Ising network of five spins with a mode that stretches one bond and shortens another

With Pauli matrices X, Y, Z, and no cut-off on the quanta, whose energy is the unit,
H = h + a†a + gV(a + a†), g = 0.5,
h = X₁ + X₂ + X₃ + X₄ + X₅ + 0.5(Z₁Z₂ + Z₂Z₃ + Z₂Z₄ + Z₂Z₅ + Z₄Z₅),
V = −Z₂Z₃ + Z₂Z₅.
Enclose the lowest energy E.

Bounds are rounded outwards (lower ones down, upper ones up). Gaps come from the printed numbers.

h has the lowest level −5.275. With |A|² = A†A, dropping |a + gV|² leaves h − 0.25V² ≥ −5.810, where
V² = 2 − 2Z₃Z₅.
The bound ignores the commutators
C = [h, V] = 2i(Y₂Z₃ + Z₂Y₃ − Y₂Z₅ − Z₂Y₅),
D = [V, C] = −8X₂ − 4(X₃ + X₅) + 8X₂Z₃Z₅,
C†C = 16 + 8(X₂X₃ + X₂X₅ − Y₃Y₅ − Z₃Z₅).

Eigenstates have ⟨[H, Va]⟩ = ⟨(C − V)a − gV²⟩ = 0. Adding cg times this and its adjoint turns the square into |a + g(1 − c)V − gcC|², and leaves h − g²[(1 + c²)V² − c(1 − c)D + c²C†C]. Its lowest level, a lower bound on E for any c, is at least −5.635 at c = 0.05, −5.525 at 0.1, −5.478 at 0.15, −5.493 at 0.2 and −5.569 at 0.25 (near the best of eleven values tried, 10 ms in all). For c = 0.15 the operator is
h − 0.255625V² + 0.031875D − 0.005625C†C = −0.60125 + X₁ + X₄ + 0.745X₂ + 0.8725(X₃ + X₅) + 0.5(Z₁Z₂ + Z₂Z₃ + Z₂Z₄ + Z₂Z₅ + Z₄Z₅) − 0.045(X₂X₃ + X₂X₅ − Y₃Y₅) + 0.55625Z₃Z₅ + 0.255X₂Z₃Z₅.

The adiabatic bound works with the coordinate q = (a + a†)/2 instead. The zero-point energy of an oscillator of frequency κ gives a†a ≥ (1 − κ²)q² − (1 − κ)/2, and what is left can be minimized at each q. The lowest level of h + qV is concave in q, so it lies above its chords, and its slope is at most 2 in size. At q = −1.2, −1, …, 1.2 it is at least −6.077, −5.849, −5.656, −5.501, −5.386, −5.311, −5.275, −5.279, −5.322, −5.403, −5.523, −5.682, −5.876. With κ = 0.6 the worst piece is −5.236 + 0.375q + 0.64q² − 0.2, at q ≈ −0.293, so E ≥ −5.491. A finer and wider grid gives −5.469 at κ = 0.65, and a coherent state at q = −0.1 gives E ≤ −5.277.

Ritz gives −5.373 with 1 quantum, −5.3889 with 2 and −5.392228 with 4. From below, E ≥ x if every 32×32 pivot Fₙ = h + n − x − (n + 1)g²VFₙ₊₁⁻¹V is positive, where a completed square shows Fₙ ≥ n/2 for large n. With that and Ritz at 17 quanta, E is in [−5.3922932, −5.3922931] (40 ms). Relative to the shift from h's level (≈ 0.117) the gaps are 357% (square), 73% (commutator) and 66% (adiabatic).

uncertified means | h | V² | D | C†C
lowest level at c = 0 | −5.21 | 2.40 | 16.62 | 30.31
at c = 0.15 | −5.25 | 2.19 | 15.69 | 30.23
Ritz state, with ⟨a†a⟩ ≈ 0.054 | −5.16 | 2.08 | 14.44 | 30.35

As g varies, with the lower bounds on the left:
g | square | commutator (c) | adiabatic (κ) | E | coherent state
0.125 | −5.305 | −5.287 (0.15) | −5.294 (0.97) | [−5.282, −5.281] | −5.274
0.25 | −5.397 | −5.321 (0.15) | −5.328 (0.92) | [−5.301, −5.300] | −5.275
0.375 | −5.560 | −5.383 (0.15) | −5.383 (0.82) | [−5.336, −5.335] | −5.275
0.5 | −5.810 | −5.478 (0.15) | −5.469 (0.65) | [−5.393, −5.392] | −5.277
0.75 | −6.650 | −5.838 (0.15) | −5.939 (0.15) | [−5.678, −5.677] | −5.482
1 | −8.051 | −7.198 (0.1) | −7.364 (0.05) | [−6.913, −6.912] | −6.879